Can one electron bind four equal nuclei as a chain with a short middle bond? Bounding the critical charge with a few certificates

An electron moves around these fixed nuclei, whose positions in bohr are R times these (x, y, z):
  1: charge 1 at (0, 0, −1.8)
  2: charge 1 at (0, 0, −0.5)
  3: charge 1 at (0, 0, 0.5)
  4: charge 1 at (0, 0, 1.8)
E(R) is the ground-state energy. In atomic units, without the constant repulsion between the nuclei, H = −∇²/2 + V, where V is the sum over the nuclei of −(charge)/(distance from the nucleus). Write Δ for ∇².

The nuclei repel with an energy C/R, where C, the sum of their inverse distances at R = 1, is just over 3.685. If every nucleus has charge Z ≤ 2 instead, and all distances are divided by Z, the total energy is Z²(E(R) + ZC/R). An atom and bare nuclei far apart have −Z²/2. So the shape is bound only if
  ZC < −R(E(R) + 1/2).
Variational calculations with many Gaussians find the right side largest near R = 2.7, where E ≈ −1.3923 makes it 2.409 (computed). So the condition can be met up to about Z = 0.654. The task is to prove, without a basis set, that the right side is at most K = 2.5 for every R up to 10.

A few values of R are enough. With lengths in units of R, R²H is the kinetic energy plus R times a fixed potential, so R²E(R) is a minimum of linear functions of R. It is therefore concave, and lies above its chords. It is 0 at R = 0. The claim is that it lies above the parabola −R²/2 − KR. If a proved bound E ≥ e puts it above by a margin
  m = R²(1/2 + e) + KR,
call √(2m) that point's radius. The chord between two points R₁ < R₂ stays above the parabola if R₂ − R₁ is at most the sum of their radii, since the tangent from each point touches the parabola one radius away. So it is enough to cover the range from 0 to 10 with intervals of these radii, the last of them centred at 10 or beyond.

The local energy of φ = exp(−S) is
  W = Hφ/φ = V + ΔS/2 − |∇S|²/2.
For any state ψ, integration by parts gives ⟨ψ|H − W|ψ⟩ = ∫|∇ψ − ψ∇φ/φ|²/2 ≥ 0, so E ≥ inf W (Barta's inequality). Here S must be finite inside the region. It may have cusps, but no kink across a surface, which would add a delta function to W. “Proved” means that W ≥ the bound was verified for all configurations by interval arithmetic on boxes, with 1/r as a coordinate far away, and with each pole bounded through its coefficient. Proved bounds on E, and their radii, are rounded down.

Terms that are alike share a coefficient, and are written as sums:
  Σ is over all the nuclei
  Σ_A is over nuclei 1 and 4
  Σ_B is over nuclei 2 and 3
  Σ_K is over the pair (2, 3), 1.0R apart
  Σ_L is over the pairs (1, 2) and (4, 3), 1.3R apart
Inside a sum, a is the electron's distance from the first nucleus and b from the second. So |∇a| = 1 and Δa = 2/a, and c = ∇a·∇b is the cosine of the angle between the directions to the two nuclei. Also r² = x² + y² + z².

Each new term in S comes from a scan of simple ones, with constants sized from the charges and the variational calculation at that R. Every candidate in turn is added, with all the coefficients roughly optimized, and one is picked by how much of the gap to the computed E it closes, with a penalty for its length. The other candidates shown are sampled afterwards, favouring those that gain, but leaving out any that beat it or nearly tie.

Round 1. Try R = 0.8. There E ≈ −2.99 (computed), which would allow a radius of 0.90. With only the terms Σ_A(a) and Σ_B(a), S loses too much of the margin. Try about 30 candidates for another term, including these:
  term | best bound | radius
  ln(0.7 Σ_A(exp(−a)) + Σ_B(exp(−a))) | −3.06 | 0.85
  ln(Σ(1/(5 + a))) | −3.25 | 0.69
  1/Σ(1/(5 + a)) | −3.14 | 0.79
  ln(Σ(1/(2 + a))) | −3.29 | 0.65
Keep ln(0.7 Σ_A(exp(−a)) + Σ_B(exp(−a))).
With S = 0.18 Σ_A(a) + 0.12 Σ_B(a) − 1.6 ln(0.7 Σ_A(exp(−a)) + Σ_B(exp(−a))), E ≥ −3.07 is proved.
So m = 0.8²(1/2 − 3.07) + 2.5×0.8 ≈ 0.355, and the radius is at least 0.84, which reaches from 0 to 1.64. The intervals now reach R = 1.64.

Round 2. Step beyond the intervals by about the last radius, and try R = 2.4. There E ≈ −1.502 (computed), which would allow a radius of 0.68. The terms so far give at best −1.539 (computed), which loses too much of the margin. Try about 100 candidates for another term, including these:
  term | best bound | radius
  ln(1.5 Σ_A(exp(−1.2a)) + Σ_B(exp(−1.2a))) | −1.518 | 0.52
  Σ_B(ln(5 + a²)) | −1.538 | 0.21
  Σ_K(ab/(a + b)) | −1.539 | 0.18
Keep ln(1.5 Σ_A(exp(−1.2a)) + Σ_B(exp(−1.2a))).
With S = 0.13 Σ_A(a) + 0.12 Σ_B(a) − 1.61 ln(0.7 Σ_A(exp(−a)) + Σ_B(exp(−a))) + 0.5 ln(1.5 Σ_A(exp(−1.2a)) + Σ_B(exp(−1.2a))), E ≥ −1.519 is proved.
So m = 2.4²(1/2 − 1.519) + 2.5×2.4 ≈ 0.131, and the radius is at least 0.51, which reaches from 1.89 to 2.91. That leaves a hole between 1.64 and 1.89.

Round 3. Try R = 1.8, inside the hole. There E ≈ −1.808 (computed), which would allow a radius of 0.72.
With S = 0.16 Σ_A(a) + 0.11 Σ_B(a) − 1.85 ln(0.7 Σ_A(exp(−a)) + Σ_B(exp(−a))) + 0.6 ln(1.5 Σ_A(exp(−1.2a)) + Σ_B(exp(−1.2a))), E ≥ −1.831 is proved.
So m = 1.8²(1/2 − 1.831) + 2.5×1.8 ≈ 0.188, and the radius is at least 0.61, which reaches from 1.19 to 2.41. The intervals now reach R = 2.91.

Round 4. Step beyond the intervals by about the last radius, and try R = 3.4. There E ≈ −1.204 (computed), which would allow a radius of 0.85. The terms so far give at best −1.2240 (computed), which loses too much of the margin. Try about 110 candidates for another term, including these:
  term | best bound | radius
  z²/(2 + r²) | −1.2150 | 0.68
  Σ_L(1/(a² + b²)) | −1.2240 | 0.51
  Σ_K(1/(a + b)) | −1.2240 | 0.51
  ln(0.5 Σ_A(exp(−0.5a)) + Σ_B(exp(−0.5a))) | −1.2181 | 0.63
Keep z²/(2 + r²).
With S = 0.138 Σ_A(a) + 0.054 Σ_B(a) − 1.61 ln(0.7 Σ_A(exp(−a)) + Σ_B(exp(−a))) + 0.5 ln(1.5 Σ_A(exp(−1.2a)) + Σ_B(exp(−1.2a))) + 0.11z²/(2 + r²), E ≥ −1.217 is proved.
So m = 3.4²(1/2 − 1.217) + 2.5×3.4 ≈ 0.2115, and the radius is at least 0.65, which reaches from 2.75 to 4.05. The intervals now reach R = 4.05.

Round 5. Step beyond the intervals by about the last radius, and try R = 4.6. There E ≈ −1.006 (computed), which would allow a radius of 1.3. The terms so far give at best −1.0271 (computed), which loses too much of the margin. Try about 100 candidates for another term, including these:
  term | best bound | radius
  ln(0.5 Σ_A(exp(−0.5a)) + Σ_B(exp(−0.5a))) | −1.0144 | 1.1
  Σ_L(ab/(0.5 + a + b)) | −1.0257 | 0.87
  ln(Σ(exp(−0.5a))) | −1.0170 | 1.1
Keep ln(0.5 Σ_A(exp(−0.5a)) + Σ_B(exp(−0.5a))).
With S = 0.09 Σ_A(a) + 0.02 Σ_B(a) − 1.21 ln(0.7 Σ_A(exp(−a)) + Σ_B(exp(−a))) + 0.4 ln(1.5 Σ_A(exp(−1.2a)) + Σ_B(exp(−1.2a))) + 0.05z²/(2 + r²) − 0.6 ln(0.5 Σ_A(exp(−0.5a)) + Σ_B(exp(−0.5a))), E ≥ −1.017 is proved.
So m = 4.6²(1/2 − 1.017) + 2.5×4.6 ≈ 0.560, and the radius is at least 1.05, which reaches from 3.55 to 5.65. The intervals now reach R = 5.65.

Round 6. Step beyond the intervals by about the last radius, and try R = 6.6. There E ≈ −0.840 (computed), which would allow a radius of 1.8.
With S = 0.03 Σ_A(a) + 0.012 Σ_B(a) − 1.016 ln(0.7 Σ_A(exp(−a)) + Σ_B(exp(−a))) + 0.3 ln(1.5 Σ_A(exp(−1.2a)) + Σ_B(exp(−1.2a))) − 0.7 ln(0.5 Σ_A(exp(−0.5a)) + Σ_B(exp(−0.5a))), E ≥ −0.845 is proved.
So m = 6.6²(1/2 − 0.845) + 2.5×6.6 ≈ 1.47, and the radius is at least 1.71, which reaches from 4.89 to 8.31. The intervals now reach R = 8.31.

Round 7. The end of the range needs a certificate of its own, so try R = 10. There E ≈ −0.721 (computed), which would allow a radius of 2.4.
With S = 0.01 Σ_A(a) + 0.005 Σ_B(a) − 0.14 ln(0.7 Σ_A(exp(−a)) + Σ_B(exp(−a))) − 0.3 ln(1.5 Σ_A(exp(−1.2a)) + Σ_B(exp(−1.2a))) − ln(0.5 Σ_A(exp(−0.5a)) + Σ_B(exp(−0.5a))), E ≥ −0.724 is proved.
So m = 10²(1/2 − 0.724) + 2.5×10 ≈ 2.60, and the radius is at least 2.28, which reaches from 7.72 to 12.28. The intervals now reach R = 12.28.

These 7 certificates prove E(R) ≥ −1/2 − 2.5/R for all R ≤ 10. So at none of those sizes can one electron bind this shape if 0.679 ≤ Z ≤ 2, where the lower end is just over K/C. In particular, H₄³⁺ is not bound in this shape at any of these sizes.